Counting the bound states of a Hulthén potential with exponential terms

A particle in three dimensions has H = −∇² + V with V = −1/(e^r − 1) − 2e^(−r) − 4e^(−2r) (ħ²/2m = 1). How many levels E₀ < E₁ < … lie below the continuum among s states? Also enclose the highest of them.

Bounds are rounded outwards (lower ones down, upper ones up). Gaps and percentages come from the rounded numbers as printed.

All levels below are those among s states. On u = rψ, with u(0) = 0, H acts as −u″ + Vu. Put z = 1 − e^(−r) ∈ (0, 1), so that z′ = 1 − z and V = −1/z − 5 + 10z − 4z². The continuum starts at 0, which is also the min–max value of any level that doesn't exist.

The Hulthén potential V₀ = −4/z has levels eₙ = −(4 + (n + 1)²)²/(2n + 2)² while (n + 1)² < 4, and a continuum from −4. Since
  z(V − V₀ − 4) = 3 − 9z + 10z² − 4z³ = (1 − z)[3(z − 1)² + z²] ≥ 0
min–max gives E₁ ≥ −4 + 4 = 0. So there is at most one level among s states.

Take u = (1 + 4z/3)φ with φ = z e^(−r), so that u′/φ = 1/z + 2/3 − 4z. Averaging over the normalized φ², ⟨zⁿ⁺¹⟩/⟨zⁿ⟩ = (n + 3)/(n + 5), so ⟨1/z²⟩ = 6, ⟨1/z⟩ = 2, ⟨z⟩ = 3/5, ⟨z²⟩ = 2/5, ⟨z³⟩ = 2/7 and ⟨z⁴⟩ = 3/14. Then
  norm = ⟨1 + 8z/3 + 16z²/9⟩ = 1 + 8/5 + 32/45 = 149/45
  kinetic = ⟨1/z² + 4/(3z) − 68/9 − 16z/3 + 16z²⟩ = 6 + 8/3 − 68/9 − 16/5 + 32/5 = 194/45
  potential = ⟨−1/z − 23/3 − 46z/9 + 124z²/9 + 64z³/9 − 64z⁴/9⟩ = −2 − 23/3 − 46/15 + 248/45 + 128/63 − 32/21 = −47/7
and E₀ ≤ (194/45 − 47/7)/(149/45) = −757/1043 < −0.7257. That is below 0, so the count among s states is exactly one.

For real W(r), integrating ‖u′ + Wu‖² by parts gives H = A†A + U, with A = d/dr + W and U = V + W′ − W² (it is enough to treat u that vanish near r = 0). As A†A ≥ 0, E₀ ≥ inf U, and a number lies under U if the difference can be written with no negative term. With W = a/z + b + kz, U = −(a² + a)/z² + (−2ab + a − 1)/z − 2ak − b² + k − 5 + (−2bk − k + 10)z − (k² + 4)z², and inf U is largest near a = −1.00, b = 1.45 and k = 0.480. For W = −1/z + 23/16 + z/2,
  W′ = 1/z² − 1/z + 1/2 − z/2 and W² = 1/z² − 23/(8z) + 273/256 + 23z/16 + z²/4
  U = 7/(8z) − 1425/256 + 129z/16 − 17z²/4
  z(U + 225/256) = 7/8 − 75z/16 + 129z²/16 − 17z³/4 = (1 − z)[(17/4)(z − 61/136)² + 87/4352] ≥ 0
so E₀ ≥ −225/256 > −0.8790.

So −0.8790 ≤ E₀ ≤ −0.7257, a gap of 21% of its binding energy. Numerically (uncertified) E₀ ≈ −0.73011. On the same scale the lower bound misses it by 20%, and the upper by 0.60%.